Weighted clusters for the spin-1/2 Heisenberg model on a modulated checkerboard lattice, J = (1, 0.8, 0.6)

Spins 1/2 sit on an infinite checkerboard lattice with a periodic pattern of couplings. Its 2D cell has four sites (A1 to A4), and A3(1,0) is A3 shifted by (1,0) cells. Each cell's twelve bonds form three symmetry classes:
class 1, J₁ = 1: A1–A3(1,0), A1–A4, A2–A3, A2–A4(−1,0) (making squares)
class 2, J₂ = 0.8: A1–A3, A1–A4(0,1), A2–A3(0,−1), A2–A4 (making squares)
class 3, J₃ = 0.6: A1–A2, A1–A2(1,1), A3–A4, A3–A4(−1,1) (making chains)
H = Σ J Sᵢ·Sⱼ counts each bond once, with ħ = 1. Bound the ground-state energy per site, e.

Bounds are rounded outwards (lower ones down, upper ones up). Unless stated otherwise, gaps and percentages come from the printed numbers.

Let c₁, c₂, c₃ be the means of ⟨S·S⟩ over each class. Then e = c₁ + 0.8 c₂ + 0.6 c₃. Adding angular momenta shows 2c₁ ≥ −1 on a two-arm star (A1, A4, A3(1,0)), 2c₁ + 2c₂ ≥ −3/2 on a four-arm star (A1, A3, A4, A3(1,0), A4(0,1)) and c₁ + c₂ + c₃ ≥ −3/4 on a triangle (A1, A2, A3). Multiplying by 0.1, 0.1 and 0.6 and summing gives e ≥ −0.7000.

Any state bounds e from above. These repeat a unit along the given cell vectors, perhaps with commuting or disjoint gates on top, so that interval arithmetic can evaluate them on the infinite lattice.
optimized unit | repeated by | e ≤
four unentangled spins | (1,0) (0,1) | −0.3 + 10⁻⁶
four spins with 12 commuting gates exp(−iθSᶻSᶻ), one a bond, in local axes | (1,0) (0,1) | −0.4553
one 16-site cluster | (2,0) (0,2) | −0.5071
one 16-site cluster joined by three 4-site gates | (2,0) (0,2) | −0.5084

For Anderson's cluster bound, spread one cell's total couplings, 4 for c₁, 3.2 for c₂ and 2.4 for c₃, over the matching terms in a cluster, to make an operator W. Averaged over its symmetry copies, ⟨W⟩ = 4e in the ground state, so e ≥ λ/4 for its lowest eigenvalue λ. The weights can be tuned, and other terms added with weights that cancel over equivalent places, since neither changes that average. These are six of 50 clusters tried with tuned weights, each the best trade-off of bound and simplicity in its size range, except III, picked as a weaker contrast:
I, A1 with four of its six neighbours: A1, A3, A4(0,1), A4, A3(1,0)
II, A1 with its six neighbours and one further site: A1, A4, A3(1,0), A2(1,0), A3, A4(0,1), A2, A2(1,1)
III, a class-2 bond with six of its eight neighbours: A1, A3, A2(0,1), A4(0,1), A1(−1,0), A3(1,0), A2(1,1), A4(−1,1)
IV, A1 with its six neighbours and four further sites: A1, A3, A4(0,1), A2(0,1), A4, A3(1,0), A2(1,0), A2, A2(1,1), A1(1,0), A1(0,−1)
V, A1 with its six neighbours and six further sites: A1, A3, A4(0,1), A2(0,1), A4, A3(1,0), A2(1,0), A2, A2(1,1), A1(−1,0), A1(0,1), A1(1,0), A1(0,−1)
VI, a tetrahedron with its twelve neighbours: A1, A2, A3, A4, A1(−1,0), A2(1,0), A3(1,0), A4(−1,0), A1(0,−1), A2(0,1), A3(0,−1), A4(0,1), A1(−1,−1), A2(1,1), A3(1,−1), A4(−1,1)

The table has certified lower bounds on e, with the number of free weights in brackets. The gap is from a row's best bound to the best trial state's energy, relative to that energy's magnitude, 0.5084.
cluster | sites | bonds by class | equal weights | tuned weights | added pair terms | added four-site terms | gap | seconds
I | 5 | 2+2+2 | −0.6233 | none free | none free | none free | 23% | <0.1
II | 8 | 6+4+4 | −0.6230 | −0.5389 (4) | −0.5387 (7) | −0.5371 (25) | 5.6% | 0.3
III | 8 | 4+6+4 | −0.7672 | −0.7558 (2) | none free | −0.7558 (3) | 49% | 0.3
IV | 11 | 6+8+6 | −0.6222 | −0.5344 (7) | −0.5315 (18) | not run | 4.5% | 0.7
V | 13 | 8+8+8 | −0.5605 | −0.5265 (9) | −0.5234 (26) | not run | 3.0% | 3
VI | 16 | 12+12+10 | −0.5994 | −0.5307 (8) | −0.5301 (17) | not run | 4.3% | 28
On V, tuned weights close 65% of the gap from −0.5605 and added pair terms 6.0%. The 5 sites of I beat the 8 of III by 0.1325.

Number the sites of V from 1 to 13. Each row's terms share its weight evenly.
for | terms | equal weight | mean in a ground state of that W | tuned weight
c₁ | 1–5, 1–6 | 1 | −0.431 | 2.357
c₁ | 2–8, 3–9 | 1 | −0.607 | 0.528
c₁ | 2–10, 3–11 | 1 | −0.266 | 0.394
c₁ | 5–7, 6–7 | 1 | −0.444 | 0.721
c₂ | 1–2, 1–3 | 0.8 | −0.137 | 1.527
c₂ | 2–4, 3–4 | 0.8 | 0.025 | 0.218
c₂ | 5–8, 6–9 | 0.8 | −0.159 | 0.81
c₂ | 5–13, 6–12 | 0.8 | −0.140 | 0.645
c₃ | 1–8, 1–9 | 0.6 | 0.099 | 0.971
c₃ | 2–5, 3–6 | 0.6 | 0.102 | 0.922
c₃ | 4–10, 4–11 | 0.6 | −0.439 | 0.125
c₃ | 7–12, 7–13 | 0.6 | −0.037 | 0.382
Equal weights let c₁ be −0.607 on 2–8 but −0.266 on the equivalent 2–10. Tuning gives these two terms the weights 0.26 and 0.20, and both means become −0.442 in a mixture of the tuned W's lowest states. For total Sᶻ = 1/2, 3/2, 5/2, 7/2, 9/2, W's lowest levels are −2.1059, −2.1059, −2.1057, −1.7594, −1.3737, and no other sector goes below the least of them. With these rounded weights, interval Cholesky factorization proves W ≥ −2.1060, so e ≥ −0.5265.

That optimum still tells apart operators that the lattice makes equivalent. Added terms equalize the sets (a), (b) and (c) in turn, each the best of up to four tried, using eight of the 17 further free weights.
set | added terms | mean just before its turn | weight
(a) | S·S on 1–10, 1–11 | 0.103 | −0.15
(a) | S·S on 1–12, 1–13 | 0.105 | −0.06
(a) | S·S on 2–6, 3–5 | 0.119 | −0.018
(a) | S·S on 4–8, 4–9 | 0.155 | 0.007
(a) | S·S on 7–8, 7–9 | 0.140 | 0.221
(b) | S·S on 1–4 | 0.072 | −0.07
(b) | S·S on 2–3 | 0.096 | 0.012
(b) | S·S on 8–13, 9–12 | 0.180 | 0.058
(c) | S·S on 8–9 | 0.083 | −0.024
(c) | S·S on 10–11 | 0.129 | 0.014
(c) | S·S on 12–13 | 0.199 | 0.01
The twelve earlier weights are now 2.598, 0.422, 0.254, 0.726, 1.491, 0.136, 0.98, 0.593, 1.006, 1.008, 0.08, 0.306. With this rounding, W ≥ −2.0961, so e ≥ −0.5241, a gain of 0.0024. With unrounded weights, the three steps bring 49%, 42% and 9% of the gain. The table's −0.5234 comes from a separate certificate, with all 26 free weights tuned to seven decimals.

The best lower bound is the table's entry for V with added pair terms, whose certificate isn't printed. So −0.5234 ≤ e ≤ −0.5084, which is 0.2084 to 0.2234 below the unentangled state's −0.3. Diagonalizing 20 sites with periods (2,−1) (1,2) gives an uncertified −0.5173.
uncertified mean | optimum of cluster V | best trial state | difference × coefficient in e
c₁ | −0.4478 | −0.4855 | −0.0377
c₂ | −0.1531 | −0.0643 | 0.0710
c₃ | 0.0783 | 0.0474 | −0.0185
The last column adds up to 0.0148, which differs from cluster V's gap of 0.0150 owing to rounding.

Retuning cluster V, without added terms, at other values of J₃ gives these bounds, beside its uncertified means:
J₃ | e ≥ | c₁ | c₂ | c₃
0 | −0.6372 | −0.39 | −0.31 | 0.21
0.2 | −0.5956 | −0.40 | −0.30 | 0.20
0.4 | −0.5575 | −0.41 | −0.27 | 0.18
0.8 | −0.5241 | −0.44 | −0.04 | −0.07
1 | −0.5672 | −0.32 | 0.12 | −0.34
1.4 | −0.7351 | −0.17 | 0.10 | −0.46
Used as a trial state at another J₃, the original ground state has energy e + (c₃)(J₃ − 0.6), which can't be below that row's bound. Since e ≤ −0.5084, J₃ = 0.8 gives c₃ ≥ (−0.5241 + 0.5084)/0.2 ≥ −0.079 and J₃ = 0 gives c₃ ≤ (−0.6372 + 0.5084)/(−0.6) ≤ 0.215.